Bounds on the magnetization of the Kondo–Heisenberg model on the diamond chain at n = 1

Spin-½ electrons move on an infinite one-dimensional lattice with sites A, B and C in each cell. Each site i also has a localized spin ½, labelled i′. Each cell's bonds, with the far end's cell offset in brackets, are A–B, A–C, B–A(1), C–A(1). Coordination numbers are 4 for A, and 2 for B and C.

  H = Σ_bonds [−t T_ij + J′ S_i′·S_j′] + Σ_sites J_K S_i·S_i′,

with T_ij = Σ_σ (c†_iσ c_jσ + h.c.) and S_i the spin at i. Here t = 1, J′ = 0.5 and J_K = −8. There is n = 1 electron per site. Let m be twice the total Sᶻ per site, and e(m) the lowest energy per site at that m. How large can m be in a ground state, with and without a field term −b m?

Bounds are rounded outwards (lower ones down, upper ones up), trial values Φ up and the exact e(2) in the safe direction. Percentages come from the printed numbers, and the percentage of saturation is rounded up.

Lower bounds come from Anderson's argument. In a symmetry-averaged state equivalent terms have equal means, so one cell of H − 2bSᶻ has the same mean as any cluster operator h with the same total coefficient for each type of term. That mean is at least the lowest level of h over all particle numbers. The equivalent sites are B ~ C. The coefficients are optimized on the sites A0 B0 A1, and then on A0 B0 C0 A1 B1, there with T_ij and S_i·S_j allowed on further pairs, in 9 s a point. Sites are named by position, so B1 is site B of cell 1. Upper bounds are from matrix-product states of bond dimension up to 56. The gap between the two is given relative to the energy 0.763 that the lowest trial state gains over uncorrelated sites, filled at random so as to minimize just the on-site terms. These have energy −2.000.

At m = 1/3, with sites numbered from 1 as listed, the coefficients on three sites, at b = 0.18, round to
  h = −4(T_12 + T_23)/2 − 8(S_1·S_1′ + S_3·S_3′)/2 − 16 S_2·S_2′ + 2(S_1′·S_2′ + S_2′·S_3′)/2 − 0.36(Sᶻ_1 + Sᶻ_3)/2 − 0.36(Sᶻ_1′ + Sᶻ_3′)/2 − 0.72 Sᶻ_2 − 0.72 Sᶻ_2′.
With 0, 1, 2, … electrons the lowest levels are about −1.05, −6.53, −9.05, −9.836, −9.05, −6.53, −1.05. The proved minimum gives e ≥ [−9.8363 + 0.18]/3 ≥ −3.219.

At m = 5/3, the coefficients on three sites, at b = 1.424, round to
  h = −4(T_12 + T_23)/2 − 8(S_1·S_1′ + S_3·S_3′)/2 − 16 S_2·S_2′ + 2(S_1′·S_2′ + S_2′·S_3′)/2 − 2.848(Sᶻ_1 + Sᶻ_3)/2 − 2.848(Sᶻ_1′ + Sᶻ_3′)/2 − 5.696 Sᶻ_2 − 5.696 Sᶻ_2′.
The levels are about −3.77, −11.87, −13.58, −14.044, −13.58, −11.87, −3.77. The proved minimum gives e ≥ [−14.0441 + 1.424 × 5]/3 ≥ −2.309.

The table's other lower bounds, including all those on 5 sites, come from separate certificates that are not shown. Unless stated otherwise, what follows uses the better lower bound in each row. Full polarization is m = 2. Each certificate holds at every m, as a line of slope b below e(m).
m | lower bound, 3 sites | lower bound, 5 sites | upper bound | gap | the better bound's line
0 | −3.248 | −2.903 | −2.755 | 19% | −2.903
1/3 | −3.219 | −2.903 | −2.757 | 19% | −2.903
2/3 | −3.123 | −2.869 | −2.763 | 14% | −3.103 + 0.351m
1 | −2.956 | −2.729 | −2.627 | 13% | −3.232 + 0.503m
4/3 | −2.712 | −2.533 | −2.442 | 12% | −3.441 + 0.681m
5/3 | −2.309 | −2.274 | −2.194 | 10% | −4.474 + 1.32m
The fully polarized state is a single product state, with e(2) = −11/6 exactly.

Without a field, no line may lie above a trial energy at the ground state's m. Here the state with m = 2/3 reaches −2.763, so m ≤ (−2.763 + 3.232)/0.503 ≤ 0.94. That is 47% of saturation at most. By convexity and spin reversal e(0) is the minimum, so full polarization costs at least −1.834 + 2.763 = 0.929 and at most −1.833 + 2.903 = 1.07 per site. To beat the state with m = 5/3, saturation needs b ≥ (−1.834 + 2.194)/(1/3) ≥ 1.080.

In a field, m minimizes e − bm. A line a + sm and a trial value Φ of e − bm then require a + (s − b)m ≤ Φ.
  At b = 0.3 the state with m = 2/3 reaches −2.963, so m ≥ (−2.963 + 2.903)/(0 − 0.3) ≥ 0.20 and m ≤ (−2.963 + 3.441)/(0.681 − 0.3) ≤ 1.26.
  At b = 0.5 the state with m = 1 reaches −3.127, so m ≥ (−3.127 + 2.903)/(0 − 0.5) ≥ 0.44 and m ≤ (−3.127 + 4.474)/(1.32 − 0.5) ≤ 1.65.
  At b = 0.8 the state with m = 5/3 reaches −3.527, so m ≥ (−3.527 + 3.232)/(0.503 − 0.8) ≥ 0.99 and m ≤ (−3.527 + 4.474)/(1.32 − 0.8) ≤ 1.83.
  At b = 1.1 the state with m = 2 reaches −4.033, so m ≥ (−4.033 + 3.441)/(0.681 − 1.1) ≥ 1.41.

Convexity also brackets the field that holds a given m between chords (lower limits under 0.01 are left out):
  m = 1/3: b ≤ (−2.627 + 2.903)/(2/3) ≤ 0.42
  m = 2/3: b ≤ (−2.442 + 2.869)/(2/3) ≤ 0.65
  m = 1: b ≥ (−2.729 + 2.763)/(1/3) ≥ 0.10 and b ≤ (−2.194 + 2.729)/(2/3) ≤ 0.81
  m = 4/3: b ≥ (−2.533 + 2.763)/(2/3) ≥ 0.34 and b ≤ (−2.194 + 2.533)/(1/3) ≤ 1.02
  m = 5/3: b ≥ (−2.274 + 2.627)/(2/3) ≥ 0.52 and b ≤ (−1.833 + 2.274)/(1/3) ≤ 1.33